54 particles with the Coulomb repulsion 1/r in a periodic 2D cell

54 identical classical particles lie in a periodic cell of area 54, which is a 60° rhombus. They and their images interact by v(r) = 1/r, in a uniform neutralizing background. Enclose e₀, the least value of the energy per particle e.

Bounds, including those on the frustration, are rounded outwards (lower ones down, upper ones up) after allowing for numerical error, which can move even a round value. Gaps come from the printed bounds.

The edges are 7.896, 7.896, and the wave exp(2πik·x) with indices (n₁ n₂) has k² = q/46.765, where q = n₁² + n₂² − n₁n₂. Take Ewald's split v = s + w with s = erfc(√π r)/r, and let a hat denote the Fourier transform. Then e = b + ½ Σ s(r) + ½ Σ m ŵ(k). The first sum is over a particle's partners and images, averaged over particles, and the second over k ≠ 0, with m = |Σ exp(2πik·x)|²/2916. The constant is b = [−ŝ(0) − w(0)]/2 = −2. Both sums are nonnegative, so e₀ ≥ −2.0001.

A Bravais lattice fits if its reciprocal basis has integer indices with determinant ±54. The best found are:
basis | q | first three r (partners) | ½ Σ s | ½ Σ m ŵ | e, at most
(5 −3) (8 6) | 49, 52 | 1.024 (2), 1.054 (2), 1.161 (2) | 0.020975 | 0.020975 | −1.95805
(1 7) (8 2) | 43, 52 | 0.959 (2), 1.054 (2), 1.316 (2) | 0.02554 | 0.02554 | −1.9489
(7 2) (1 8) | 39, 57 | 0.913 (2), 1.104 (2), 1.34 (2) | 0.0300 | 0.0300 | −1.9400
(7 4) (3 −6) | 37, 63 | 0.889 (2), 1.161 (2), 1.275 (2) | 0.03322 | 0.03322 | −1.9335
None of 304 numerical descents beats the first.

Following Delsarte and Yudin, move a function g(x) = Σ g_k cos(2πk·x)/54 from the first sum to the second. Both stay nonnegative if g lies below s summed over images and g_k ≥ −ŵ(k), and the bound rises by [g₀ − g(0)]/2. Linear programs find g, and Taylor bounds on boxes prove the inequality. Gaps are relative to the 0.0420 between b and the upper bound. Unused waves have g_k = 0, so their ½ Σ m ŵ is dropped, which is listed for the best trial on the same scale. The relaxed (dual) optimum can give an unused wave an impossible m ≤ −0.002, and the first with k² < 5.5 is named.
q up to | waves | lower bound | gap | dropped | violated | seconds
13 | 54 | −1.9970 | 93% | 50% | m(4 4) = −0.37 | 0.1
31 | 120 | −1.9833 | 60% | 50% | m(6 6) = −0.26 | 0.2
52 | 198 | −1.9774 | 46% | 7.5% | m(9 6) = −0.030 | 0.4
103 | 378 | −1.96062 | 6.1% | under 0.1% | m(12 7) = −0.16 | 0.3
157 | 582 | −1.96021 | 5.1% | under 0.1% | m(14 11) = −0.013 | 0.8
229 | 846 | −1.96020 | 5.1% | under 0.1% | m(17 13) = −0.014 | 0.5
So −1.96020 ≤ e₀ ≤ −1.95805.

Some waves of the best certificate, with m averaged over those related by symmetry (uncertified; 0 means zero within the solvers' tolerance):
indices | number | q | k | ŵ | ŵ + g_k | m, relaxed | m, trial
(1 1) | 6 | 1 | 0.146 | 4.88 | 4.92 | 0 | 0
(2 1) | 6 | 3 | 0.253 | 2.07 | 2.10 | 0 | 0
(2 2) | 6 | 4 | 0.292 | 1.58 | 1.61 | 0 | 0
(6 4) | 12 | 28 | 0.774 | 0.0678 | 0.0463 | 0 | 0
(6 5) | 12 | 31 | 0.814 | 0.0507 | 0.0297 | 0 | 0
(6 6) | 6 | 36 | 0.877 | 0.0318 | 0.0132 | 0 | 0
(7 4) | 12 | 37 | 0.889 | 0.0290 | 0.0117 | 0 | 0
(7 5) | 12 | 39 | 0.913 | 0.0242 | 0.00798 | 0 | 0
(7 6) | 12 | 43 | 0.959 | 0.0169 | 0.0032 | 0 | 0
(8 4) | 6 | 48 | 1.013 | 0.0110 | 0.00067 | 0 | 0
(7 7) | 6 | 49 | 1.024 | 0.0101 | 0.00026 | 0 | 0
(8 5) | 12 | 49 | 1.024 | 0.0101 | 0.00046 | 0 | 0.17
(8 6) | 12 | 52 | 1.054 | 0.00779 | 0 | 0.29 | 0.17
(8 7) | 12 | 57 | 1.104 | 0.00512 | 0 | 0.18 | 0
(9 5) | 12 | 61 | 1.142 | 0.00368 | 0 | 0.027 | 0
(9 6) | 12 | 63 | 1.161 | 0.00312 | 0.00030 | 0 | 0.17
(8 8) | 6 | 64 | 1.170 | 0.00288 | 0.00076 | 0 | 0
(9 7) | 12 | 67 | 1.197 | 0.00225 | 0.00086 | 0 | 0
(9 8) | 12 | 73 | 1.249 | 0.00139 | 0.0017 | 0 | 0
(10 5) | 6 | 75 | 1.266 | 0.00119 | 0.0010 | 0 | 0
Over all waves, and from unrounded values, the trial's ½ Σ (ŵ + g_k) m is 46% of the gap, with 22% from (8 5), and its pairs' s − g is the rest.

The infinite triangular crystal has e = −1.960516. This cell provably frustrates it, by between 0.00031 and 0.0025 per particle.